Two spinless fermions in a double well, in one dimension

Two spinless fermions (ħ = m = 1) move in the continuum on the whole line, in the potential v(x) = −2/cosh²((x + 1.25)/0.75) − 2/cosh²((x − 1.25)/0.75). They have the Gaussian repulsion w(r) = exp(−r²). E is the lowest level.

Bounds, including those on v, orbital energies and Onsager's cost, are rounded outwards (lower ones down, upper ones up). Gaps come from the printed numbers.

Cutting the line at ±7 with Neumann conditions can only lower E, and v ≥ −0.001 outside. With one or two particles out there, their repulsion dropped and the rest bounded as below, the energy is at least −1.180 − 0.001 = −1.181 or −2 × 0.001 = −0.002. So a lower bound for |x| < 7 holds on the whole line, up to −1.181.

Inside the cuts, orbitals 1 to 7 have energies of at least −1.1792, −0.9419, −0.0196, 0.0368, 0.1296, 0.3248, 0.5691. Dropping w gives E ≥ −1.1792 − 0.9419 = −2.1211.

Onsager: w is positive definite, so the two particles with countercharges 0.7 and 0.7 at −1.25 and 1.25 have energy ≥ 0, self-terms included. In place of their repulsion, v gains 0.7w(|x + 1.25|) + 0.7w(|x − 1.25|), at a cost of ½(2 + 0.7² + 0.7²)w(0) + 0.49w(2.5) ≤ 1.491. The new levels inside the cuts give E ≥ −0.652 − 0.408 − 1.491 = −2.551, worse than dropping w.

A preliminary trial state gives E ≤ −2.08. Bazley's inequality w ≥ P[P(w + c)⁻¹P]⁻¹P − c holds for any projection P and shift c > 0. If P keeps the orbital products with energy under the cutoff −2.08 + c, all others stay at or above −2.08, and a finite matrix gives the bound. For the orbitals (1,2) alone, ⟨w⟩ ≈ 0.331 − 0.285 ≈ 0.046 would become 1/1.363 − 0.7 ≈ 0.034 at c = 0.7. The cutoff −1.38 keeps one state and gives −2.088. The best trial state's main configurations in the first eight orbitals have these uncertified weights.
orbitals | energy | in that matrix's lowest state | in the best trial state (hard-wall orbitals)
(1,2) | −1.1792 − 0.9419 = −2.1211 | 1.0000 | 0.9973
(2,3) | −0.9419 − 0.0196 = −0.9615 | left out | 0.0015
(2,5) | −0.9419 + 0.1296 = −0.8123 | left out | 0.0006
(2,7) | −0.9419 + 0.5691 = −0.3728 | left out | 0.0002
all others | – | under 0.0005 | 0.0004

Rayleigh–Ritz with walls at ±7 gives upper bounds, and gaps are relative to w's effect, 0.0405.
c | cutoff | Neumann states | lower | upper | gap | time
0.7 | −1.38 | 1 | −2.088 | −2.075 | 32% | 20 ms
1 | −1.08 | 3 | −2.0848 | −2.0753 | 23% | 20 ms
2 | −0.08 | 12 | −2.0819 | −2.0785 | 8.4% | 30 ms
3 | 0.92 | 29 | −2.0811 | −2.0796 | 3.7% | 30 ms
10 | 7.92 | 141 | −2.080587 | −2.080569 | 0.044% | 40 ms
So −2.080587 ≤ E ≤ −2.080569. The trial state has ⟨w⟩ ≈ 0.0359 and largest natural occupations 1.000, 1.000, under 0.001, under 0.001, with 1.00 and 1.00 particles nearest to x = −1.25 and 1.25.

Other repulsions give:
w | E
0.1 exp(−r²) | [−2.11657, −2.11655]
0.25 exp(−r²) | [−2.11001, −2.10999]
0.5 exp(−r²) | [−2.09961, −2.09960]
1.5 exp(−r²) | [−2.06357, −2.06355]